27 particles with the Coulomb repulsion 1/r in a periodic 3D cell

27 identical classical particles lie in a periodic cell of volume 27, which is a cube. They and their images interact by v(r) = 1/r, in a uniform neutralizing background. Enclose e₀, the least value of the energy per particle e.

Bounds are rounded outwards (lower ones down, upper ones up). Gaps come from the printed bounds.

The edges are 3, 3, 3, and the wave exp(2πik·x) with indices (n₁ n₂ n₃) has k² = q/9, where q = n₁² + n₂² + n₃². Take Ewald's split v = s + w with s = erfc(√π r)/r, and let a hat denote the Fourier transform. Then e = b + ½ Σ s(r) + ½ Σ m ŵ(k). The first sum is over a particle's partners and images, averaged over particles, and the second over k ≠ 0, with m = |Σ exp(2πik·x)|²/729. The constant is b = [−ŝ(0) − w(0)]/2 = −1.5. Both sums are nonnegative, and a particle's own images give 5.48×10⁻¹⁴, so e₀ ≥ −1.5000.

A Bravais lattice fits if its reciprocal basis has integer indices with determinant ±27. The best found are:
basis | q | first three r (partners) | ½ Σ s | ½ Σ m ŵ | e, at most
(0 3 0) (3 1 0) (1 −1 −3) | 9, 10, 11 | 1 (2), 1.054 (2), 1.144 (2) | 0.03039 | 0.03404 | −1.4355
(3 0 0) (1 −3 0) (1 −1 −3) | 9, 10, 11 | 1 (2), 1.054 (2), 1.077 (2) | 0.0312 | 0.0345 | −1.4343
(0 3 0) (3 −1 0) (1 0 3) | 9, 10, 10 | 1 (2), 1.054 (2), 1.06 (2) | 0.03214 | 0.03601 | −1.4318
(3 0 0) (1 0 3) (1 −3 0) | 9, 10, 10 | 1 (4), 1.106 (2), 1.247 (4) | 0.03327 | 0.03655 | −1.4301
The best of 304 numerical descents is lower by 0.0023. A particle's nearest partners average 0.074 at 0.97, 0.15 at 0.99, 7.63 at 1.01–1.16, 1.63 at 1.18–1.22, 2.89 at 1.24–1.32 and 0.15 at 1.36, and its verified energy gives e₀ ≤ −1.4378.

Following Delsarte and Yudin, move a function g(x) = Σ g_k cos(2πk·x)/27 from the first sum to the second. Both stay nonnegative if g lies below s summed over images and g_k ≥ −ŵ(k), and the bound rises by [g₀ − g(0)]/2. Linear programs find g, and Taylor bounds on boxes prove the inequality. Gaps are relative to the 0.0622 between b and the upper bound. Unused waves have g_k = 0, so their ½ Σ m ŵ is dropped, which is listed for the best trial on the same scale. The relaxed (dual) optimum can give an unused wave an impossible m ≤ −0.002, and the first with k² < 5.5 is named.
q up to | waves | lower bound | gap | dropped | violated | seconds
3 | 26 | −1.4942 | 91% | 53% | m(2 0 0) = −0.72 | 0.1
6 | 80 | −1.4767 | 63% | 52% | m(2 2 0) = −0.15 | 0.2
10 | 146 | −1.4751 | 60% | 16% | m(4 0 0) = −0.059 | 0.2
21 | 436 | −1.4464 | 14% | under 0.1% | m(3 3 2) = −0.0051 | 0.4
32 | 750 | −1.4457 | 13% | under 0.1% | m(5 3 2) = −0.010 | 1.2
43 | 1212 | −1.4457 | 13% | under 0.1% | m(6 3 0) = −0.0087 | 1.1
So −1.4457 ≤ e₀ ≤ −1.4378.

Some waves of the best certificate, with m averaged over those related by symmetry (uncertified; 0 means zero within the solvers' tolerance):
indices | number | q | k | ŵ | ŵ + g_k | m, relaxed | m, trial
(1 0 0) | 6 | 1 | 0.333 | 2.02 | 2.05 | 0 | 5×10⁻⁶
(1 1 0) | 12 | 2 | 0.471 | 0.713 | 0.717 | 0 | 5×10⁻⁶
(1 1 1) | 8 | 3 | 0.577 | 0.335 | 0.327 | 0 | 1×10⁻⁵
(2 0 0) | 6 | 4 | 0.667 | 0.177 | 0.164 | 0 | 0.0002
(2 1 0) | 24 | 5 | 0.745 | 0.100 | 0.0828 | 0 | 5×10⁻⁵
(2 1 1) | 24 | 6 | 0.816 | 0.0588 | 0.0419 | 0 | 0.0003
(2 2 0) | 12 | 8 | 0.943 | 0.0219 | 0.00679 | 0 | 0.00097
(2 2 1) | 24 | 9 | 1.000 | 0.0138 | 0.0026 | 0 | 0.0094
(3 0 0) | 6 | 9 | 1.000 | 0.0138 | 0.0015 | 0 | 0.019
(3 1 0) | 24 | 10 | 1.054 | 0.00873 | 0 | 0.036 | 0.19
(3 1 1) | 24 | 11 | 1.106 | 0.00560 | 0 | 0.23 | 0.048
(2 2 2) | 8 | 12 | 1.155 | 0.00362 | 0 | 0.38 | 0.12
(3 2 0) | 24 | 13 | 1.202 | 0.00236 | 0 | 0.12 | 0.052
(3 2 1) | 48 | 14 | 1.247 | 0.00154 | 0 | 0.013 | 0.081
Over all waves, and from unrounded values, the trial's ½ Σ (ŵ + g_k) m is 20% of the gap, with 4% from (2 2 1), and its pairs' s − g is the rest.

The infinite bcc crystal has e = −1.4442. That lies within the enclosure, so no frustration is proved.